Bose–Hubbard model on the body-centred cubic lattice at fixed chemical potential: moment bootstrap

Each site of the infinite body-centred cubic lattice holds any number of bosons, n = b†b. A site has 8 neighbours.
H = −Σ_⟨ij⟩ (b_i†b_j + h.c.) + 15 Σ n_i(n_i − 1) − 20 Σ n_i.
Bound e, the lowest energy per site over all particle numbers.

Bounds and proved ranges are rounded outwards (lower ends down, upper ends up). Gaps come from the rounded bounds.

For a first lower bound, dropping (b_i − b_j)†(b_i − b_j) ≥ 0 from every bond leaves 15n(n − 1) − 28n on each site. For n = 0, 1, 2, … this convex function starts 0, −28, −26, 6, so e ≥ −28.

Trial states give the upper bounds −21.95 from a mean-field product with ⟨n⟩ = 1.26 and |⟨b⟩| = 0.88; −21.99 from a product of clusters of 4 sites.

The bootstrap works with the moments of a large periodic lattice's ground state, which stays a ground state when averaged over the space group, complex conjugation and the global phase. Let 1 be a neighbour of site 0, and average over the choices. Then
e = −20⟨n⟩ + 15⟨b†²b²⟩ − 8⟨b₀†b₁⟩.
Minimizing this under constraints that the ground state obeys gives a lower bound. For any operators O, the matrix ⟨O†O′⟩ is positive (positivity), and ⟨[H, O]⟩ = 0 (stationarity). As no O can lower the energy, the matrix G(O, O′) = ½⟨O†[H, O′] + O′†[H, O]⟩ is positive too (stability). For example,
G(b, b) = 20⟨n⟩ − 30⟨b†²b²⟩ + 8⟨b₀†b₁⟩
G(b†, b†) = −20 + 40⟨n⟩ + 30⟨b†²b²⟩ − 8⟨b₀†b₁⟩
G(n, n) = 8⟨b₀†b₁⟩
G(b², b²) = 10⟨b†²b²⟩ − 60⟨b†³b³⟩ + 16⟨b₀†²b₀b₁⟩
G(b†b², b†b²) = −10⟨b†²b²⟩ − 70⟨b†³b³⟩ − 30⟨b†⁴b⁴⟩ + 16⟨b₀†²b₀b₁⟩ + 8⟨b₀†³b₀²b₁⟩
G(b†², b†²) = −20 + 320⟨n⟩ + 350⟨b†²b²⟩ + 60⟨b†³b³⟩ − 32⟨b₀†b₁⟩ − 16⟨b₀†²b₀b₁⟩
G(b, b†b²) = −10⟨b†²b²⟩ − 30⟨b†³b³⟩ + 8⟨b₀†²b₀b₁⟩

The first rung is positivity for the operators 1, b₀², b₀³, and b, b† and n on site 0 and its 8 neighbours. Later rungs add stationarity and stability, which grow with the moments in use, and these groups of operators with their adjoints (not counting any that the first rung has):
hops (16 operators): b_i†b_j, n_j on bonds at site 0
cubics (82 operators): b_i, n_i b_i, n_i b_j, b_i†b_j² on the hops' bonds
pairs (33 operators): b_i², b_i b_j there
quartics (49 operators): b_i†²b_i², b_i†²b_i b_j, n_i n_j there
integers: ⟨O†(n₀ − m)(n₀ − m − 1)O′⟩ is positive, for m = 0…3 and O of degree 2 or less
Each dual certificate is checked in interval arithmetic. Its residual is controlled by a priori bounds ⟨b†ᵏbᵏ⟩ ≤ 2.0, 1.9, 1.0, 0.58, … for k = 1, 2, …, which follow from G(bᵏ, bᵏ) ≥ 0.

Each row keeps the earlier constraints. Where there was a choice, the first column shows the gap that each candidate would leave, and the best was taken. Gaps to −21.99 are relative to the size of the best trial state's hopping energy, which is 6.23.
gap if added | added | moments | largest matrix | e ≥ | gap | seconds (other candidates excluded)
– | first rung | 11 | 10 | −30.82 | 142% | 0.04
– | stationarity and stability | 18 | 10 | −30.82 | 142% | 0.05
hops 30%, cubics 44%, pairs 142%, quartics 78%, integers 96% | hops | 87 | 26 | −23.83 | 30% | 0.2
cubics 24%, pairs 27%, quartics 13%, integers 30%* | quartics | 215 | 75 | −22.78 | 13% | 0.6
cubics 11%, pairs 13%, integers 12% | cubics | 611 | 75 | −22.70 | 11% | 5
pairs 11%, integers 11% | integers | 611 | 75 | −22.65 | 11% | 5
– | pairs | 611 | 75 | −22.64 | 10% | 7
The last rung has 36 stationarity equations. Its gap is 28% without stability, 24%* without quartics, 17% without hops, 12% without cubics, 11% without integers, 11% without stationarity and 11% without pairs. An asterisk means that the solver stalled short of the optimum, and the entry is the best that was certified with those constraints or some of them.

Some optimal moments of the first and last rungs follow. They are uncertified, and quantities at an optimum use their unrounded values. Extremizing a moment on the last rung, with the energy held below the best trial state's, proves a range for it. A dash marks a first-rung moment that isn't in e, or a range that wasn't calculated.
moment | first rung | last rung | proved range
⟨n⟩ | 1.43 | 1.27 | 1.09 to 1.38
⟨b†²b²⟩ | 0.62 | 0.65 | 0.27 to 0.85
⟨b₀†b₁⟩ | 1.43 | 0.86 | 0.51 to 0.99
⟨n₀n₁⟩ | – | 1.579 | –
⟨b†³b³⟩ | – | 0.068 | –
At the last optimum, G(b, b†b²)² ≤ G(b, b) G(b†b², b†b²) reads 2.26² ≤ 12.9 × 1.97. The density is strictly between 1 and 2, which excludes a Mott insulator of integer filling. In all, −22.64 ≤ e ≤ −21.99. Fitted to the last rung's moments, the operator A ≈ b₀ + 1.92n₀b₀ − 0.25 Σ_j b_j + 0.074n₀ Σ_j b_j − 0.2 Σ_j n_j b_j has ⟨A†A⟩ = 0.037 before rounding, against 1.3 for its first term alone, so its square is a nearly tight constraint.

With stationarity, stability, hops, quartics and cubics added, at other chemical potentials:
coefficient of Σ n | e ≥ | trial state's e | ⟨n⟩
−5 | −7.08 | −6.33 | 0.70 to 1.01
−25/2 | −14.12 | −13.43 | 0.89 to 1.17
−55/2 | −33.49 | −32.50 | 1.35 to 1.76
−35 | −46.26 | −45.16 | 1.62 to 2.01